Seven quantum particles joined as a network of 15 bonds: bounds from springs

Seven distinguishable particles of mass 1 move in the three-dimensional continuum at zero total momentum. They are bonded along 12, 13, 14, 15, 16, 23, 24, 26, 27, 34, 35, 37, 45, 46, 47, and H = Σpᵢ²/2mᵢ + Σ_bonds v(r), with ħ = 1. Bound the ground-state energy E for v = √r and v = r.

Bounds are rounded outwards (lower ones down, upper ones up), and the constants in their formulas in the safe direction. Percentages come from the printed numbers.

If the kinetic energy is at least Σap², with each p conjugate to its bond, then E is at least the sum of the lowest levels e(a) of ap² + v. The naive split divides each particle's 1/2m equally among its bonds. Any springs kr²/2 on the bonds give a split that wastes nothing: if their ground state has ⟨r²⟩ = (3/2)D on a bond, then a = kD²/2 and p = Σₗ⟨rₗ·r⟩pₗ/⟨r²⟩ (optimized Hall–Post). In the tables D, a and e are rounded down in turn, and sums count each bond of a row. For k = 1 the normal modes' z = ω² solve (z − 5)(z − 7)(z² − 9z + 17)² = 0, and are 2.70, 2.70, 5, 6.30, 6.30, 7, so Σω = ΣD ≈ 13.19.
bonds | naive a | D | a
12, 13, 23 | 1/10 + 1/10 = 1/5 | 0.832009 | 0.346119
14, 24, 34 | 1/10 + 1/12 = 11/60 | 0.792830 | 0.314289
15, 16, 26, 27, 35, 37 | 1/10 + 1/6 = 4/15 | 0.930684 | 0.433086
45, 46, 47 | 1/12 + 1/6 = 1/4 | 0.909634 | 0.413717

For v = √r, scaling gives e(a) ≥ 1.83339 a^(1/5). The best springs obey k ∝ 1/D^(3/4), solved by iteration (0.06 s) and rounded.
bond | naive e | e at k = 1 | tuned k | D | a | e
12 (×3) | 1.328 | 1.48285 | 0.96 | 0.85820 | 0.35352 | 1.48914
14 (×3) | 1.305 | 1.45452 | 1 | 0.81475 | 0.33190 | 1.47047
15 (×6) | 1.407 | 1.55084 | 0.87 | 0.98519 | 0.42221 | 1.54298
45 (×3) | 1.389 | 1.53672 | 0.88 | 0.96088 | 0.40624 | 1.53112
Summing over bonds gives E ≥ 20.508 (naive), 22.72731 (k = 1) and 22.73007 (tuned k). Parabolas α + 0.259 kr²/2 that touch v lie above it, so envelope theory gives Σα + (3/2)Σω ≤ 14.435 + 18.894 × √0.259, and E ≤ 24.051. A Gaussian with variances sD has ⟨H⟩ ≤ 4.7233/s + 18.112 s^(1/4), so E ≤ 22.833 at s = 1.03. Write it as exp(−ρ²/4s). Any function of this hyperradius ρ sees at most −1.0497∇² + 8.8862 √ρ in 18 dimensions, the operator that reproduces those terms, so E ≤ 22.812.
Thus 22.73007 ≤ E ≤ 22.812. Relative to the best upper bound, the three splits fall short by 10%, 0.37% and 0.36%, and the envelope misses by 5.4%. Tuning the springs closes 3% of the gap left at k = 1.

For v = r, scaling gives e(a) ≥ 2.3381 a^(1/3). The best springs obey k ∝ 1/√D, solved by iteration (0.06 s) and rounded.
bond | naive e | e at k = 1 | tuned k | D | a | e
12 (×3) | 1.367 | 1.64161 | 0.97 | 0.850359 | 0.350708 | 1.64883
14 (×3) | 1.328 | 1.58966 | 1 | 0.806969 | 0.325599 | 1.60851
15 (×6) | 1.504 | 1.76897 | 0.91 | 0.966321 | 0.424868 | 1.75771
45 (×3) | 1.472 | 1.74219 | 0.93 | 0.940857 | 0.411623 | 1.73925
Summing over bonds gives E ≥ 21.525 (naive), 25.53420 (k = 1) and 25.53603 (tuned k). Parabolas α + 0.882 kr²/2 that touch v lie above it, so envelope theory gives Σα + (3/2)Σω ≤ 9.021 + 19.195 × √0.882, and E ≤ 27.048. A Gaussian with variances sD has ⟨H⟩ ≤ 4.7988/s + 22.771 √s, so E ≤ 25.610 at s = 0.562. Functions of its hyperradius see at most −1.0664∇² + 5.4423 ρ in 18 dimensions, so E ≤ 25.594.
Thus 25.53603 ≤ E ≤ 25.594. Relative to the best upper bound, the three splits fall short by 16%, 0.23% and 0.23%, and the envelope misses by 5.7%. Tuning the springs closes 3% of the gap left at k = 1.